Ground-state bootstrap of a Kerr oscillator with one-photon driving

A bosonic mode a has, with no cut-off on the number of quanta,
  H = a†²a² − 6a†a + 0.5(a† + a) + 0.25(a†³a + a†a³).
Bound its lowest eigenvalue E₀ on both sides.

Bounds, including derived ones, are rounded outwards (lower ones down, upper ones up). Widths and growth factors come from the printed numbers, and keep two significant digits.

Means are taken in a ground state, averaged over complex conjugation, so they are real. The equation of motion is
  [a, H] = 0.75a†²a + 2a†a² + 0.25a³ − 6a + 0.5
For y(m, n) = ⟨a†ᵐaⁿ⟩, stationarity is the recursion
  0.25(m − 3n) y(m + 2, n) + 2(m − n) y(m + 1, n + 1) + 0.25(3m − n) y(m, n + 2) − 0.75n(n − 1) y(m + 1, n − 1) + (m − n)(m + n − 7) y(m, n) + 0.75m(m − 1) y(m − 1, n + 1) − 0.5n y(m, n − 1) + 0.5m y(m − 1, n) − 0.25n(n − 2)(n − 1) y(m, n − 2) + 0.25m(m − 2)(m − 1) y(m − 2, n) = 0
Some of its first cases, as ⟨[O, H]⟩ = 0, are
  O = a: 0.25⟨a³⟩ + 2.75⟨a†a²⟩ − 6⟨a⟩ + 0.5 = 0
  O = a²: 0.5⟨a⁴⟩ + 4⟨a†a³⟩ + 1.5⟨a†²a²⟩ − 10⟨a²⟩ + 1.5⟨a†a⟩ + ⟨a⟩ = 0
  O = a†a²: −0.25⟨a†a⁴⟩ + 3.25⟨a†²a³⟩ − 2.5⟨a†a²⟩ − 0.5⟨a²⟩ + ⟨a†a⟩ = 0
  O = a³: 0.75⟨a⁵⟩ + 6⟨a†a⁴⟩ + 2.25⟨a†²a³⟩ − 12⟨a³⟩ + 4.5⟨a†a²⟩ + 1.5⟨a²⟩ + 1.5⟨a⟩ = 0
No operator lowers the ground energy, so ⟨O†[H, O]⟩ ≥ 0:
  O = a: −⟨a†a³⟩ − 2⟨a†²a²⟩ + 6⟨a†a⟩ − 0.5⟨a⟩ ≥ 0
  O = a†: ⟨a†a³⟩ + 2⟨a†²a²⟩ + 1.5⟨a²⟩ − 2⟨a†a⟩ + 0.5⟨a⟩ − 6 ≥ 0
  O = a†a: −⟨a†a³⟩ − 0.5⟨a⟩ ≥ 0
  O = a²: −2⟨a†²a⁴⟩ − 4⟨a†³a³⟩ − 1.5⟨a†a³⟩ + 10⟨a†²a²⟩ − ⟨a†a²⟩ ≥ 0
  O = a†²: 2⟨a†²a⁴⟩ + 4⟨a†³a³⟩ + 11.5⟨a†a³⟩ + 14⟨a†²a²⟩ + ⟨a†a²⟩ + 12⟨a²⟩ − 16⟨a†a⟩ + 2⟨a⟩ − 20 ≥ 0

By themselves, squares O†O with O above degree 2 add nothing, since their leading terms can't cancel. They count in the rows that impose both ⟨O†O⟩ ≥ 0 and ⟨O†[H, O]⟩ ≥ 0. The table has the least and greatest ⟨H⟩ that the constraints allow, for all O up to a degree, from exactly checked semidefinite duals. The width between them is relative to 0.584, the best upper bound's gain over the best coherent state, whose energy is about −18.042.

constraints | free moments | lower | upper | width | seconds
squares only | 8 | −18.844 | none | — | 0.01
both, degree 2 | 9 | −18.844 | −6.890 | 20 | 0.02
both, degree 3 | 12 | −18.688 | −17.622 | 1.8 | 0.04
both, degree 4 | 15 | −18.625730 | −18.331 | 0.50 | 0.07
both, degree 5 | 18 | −18.625704918 | −18.610 | 0.027 | 0.1
both, degree 6 | 21 | −18.625704899 | −18.614 | 0.020 | 0.4
both, degree 7 | 24 | −18.625704899 | −18.625704898 | 1.7×10⁻⁹ | 0.8

A trial state with 70 oscillator states gives E₀ ≤ −18.625704898. With constraints left out at degree 6, and a looser tolerance that alone can cost up to 6×10⁻⁹, each bound's distance from the opposite end of the best interval, [−18.625704899, −18.625704898], grows by the factor in brackets:

restriction | lower | upper
O above degree 2 only annihilates | −18.689 (×6.3×10⁷) | −8.630 (×850)
O above degree 2 has at most one creation operator | −18.649 (×2.3×10⁷) | −18.084 (×46)
⟨O†[H, O]⟩ ≥ 0 only to degree 5, stationarity kept | −18.625704903 (×5.0) | −18.613 (×1.1)
⟨O†O⟩ only to degree 5 | −18.625704902 (×4.0) | −18.613 (×1.1)

With ⟨H⟩ at most the trial state's energy, the constraints bound other means, beside uncertified values.

mean of | certified at degree 6 | an optimum with squares only
a†a | [6.00286, 6.00287] | 6.02
a†²a² | [33.80064, 33.80065] | 33.58
a† + a | [−0.26512, −0.26511] | −0.26
a†² + a² | [−11.20321, −11.20320] | −11.34

The best coherent state, rounded to a = −0.1 + 2.4i, gives E₀ ≤ −18.015. On the Fock states |2⟩, |4⟩, |6⟩, |8⟩, |10⟩,
  H = [−10, √3, 0, 0, 0; √3, −12, √30, 0, 0; 0, √30, −6, 3√14, 0; 0, 0, 3√14, 8, 6√10; 0, 0, 0, 6√10, 30],
and the vector (0.21, −0.96, 1, −0.6, 0.24) gives E₀ ≤ −18.05. The ratio ⟨a†²a²⟩/⟨a†a⟩² is in [0.9380, 0.9381], so the number distribution is narrower than Poisson's.